Ground state of 27 particles with the Coulomb repulsion 1/r on a ring torus

27 identical classical particles lie on the torus (ρ − 3)² + z² = 1 (ρ is the distance from the z axis). Each of the 351 pairs adds v = 1/r, with r the straight-line distance. Enclose the lowest energy E₀ over all configurations.

Bounds are rounded outwards (lower ones down, upper ones up). Gaps come from the printed bounds.

The tangent in r² at r = 5.76 gives v ≥ 0.26041 − 0.0026164r² (rounded outwards). All points lie in a ball of squared radius 16, so Σ_pairs r² ≤ 11664, and E₀ ≥ 60.8. A regular 27-gon at ρ = 4 has the distances 0.929, 1.845, 2.736, 3.59, 4.396, 5.142, 5.819, 6.417, 6.928, 7.346, 7.664, 7.878, 7.986. Unrounded, they give v = 1.0767, 0.54203, 0.36548, 0.27852, 0.22748, 0.19447, 0.17185, 0.15584, 0.14434, 0.13613, 0.13048, 0.12693, 0.12521, so E₀ ≤ 99.24.

The best of 600 numerical descents (point group D9h), with its particles grouped by place on the meridian, and with distances and energies from the unrounded positions:
particles | ρ | z | azimuths φ (°) | nearest r | Σv within
9 | 3.459 | 0.888 | 0 40 80 120 160 200 240 280 320 | 1.658 | 8.6502
9 | 4 | 0 | 20 60 100 140 180 220 260 300 340 | 1.658 | 7.4809
9 | 3.459 | −0.888 | 0 40 80 120 160 200 240 280 320 | 1.658 | 8.6502
Pairs between rows add 22.3657 (1 with 2), 20.3444 (1 with 3), 22.3657 (2 with 3). The total, verified and rounded up, gives E₀ ≤ 89.858.

Let K(x, x′) = Σ_m K_m(s, s′) cos m(φ − φ′), s being the place on the meridian. If each K_m is a positive semidefinite form in a few functions of s, then Σ_ij K, with i = j included, is a sum of squares. Subtracting it and sharing the one-body terms among the pairs gives E₀ ≥ 351 min [v − 2K(x, x′) + W(x) + W(x′)] with W = −K(x, x)/26. With functions adapted to the trial configuration above, a semidefinite program picks K at sampled positions, and the minimum is then bounded rigorously on small cells that cover all positions. Its dual, the relaxed optimum, is a pair distribution that no configuration need have. The table gives its (uncertified) particle count and mean z in zones cut midway between the rows above. Gaps are relative to 27a|v′(a)| = 16.3, with a = 1.66 the median nearest distance.
functions for m = 0, 1, … | relaxed optimum | lower bound | gap | seconds
4 2 2 1 1 | 3.21 at 0.78, 20.79 at −0.01, 3 at −0.8 | 81.36 | 52% | 6.1
4 3 3 3 2 1 1 | 9.24 at 0.67, 7.85 at 0.04, 9.91 at −0.66 | 86.99 | 18% | 7.2
6 5 5 5 3 3 3 2 1 1 | 12.42 at 0.73, 2.7 at −0.12, 11.88 at −0.74 | 89.335 | 3.2% | 8.5
8 7 7 7 7 6 5 4 4 3 3 2 1 1 | 10.22 at 0.82, 6.59 at ≈0, 10.19 at −0.82 | 89.827 | 0.19% | 17
11 9 9 9 9 9 9 7 7 5 5 4 4 3 3 2 1 1 | 9.02 at 0.89, 8.97 at ≈0, 9.01 at −0.89 | 89.838 | 0.12% | 31

A harmonic costs nothing on a thin ring where its own sum vanishes. On the trial's first row of 9, the unrounded angles give Σ_ij cos m(φ − φ′) = 0, 0, 0, 0, 0, 0, 0, 0, 81, 0, 0, 0, 0, 0 for m = 1 to 14. Most of the best kernel's gap of 0.020 is lost in passing from sampled positions to whole cells.

In all, 89.838 ≤ E₀ ≤ 89.858, a gap of 0.12% against the tangent's 178%.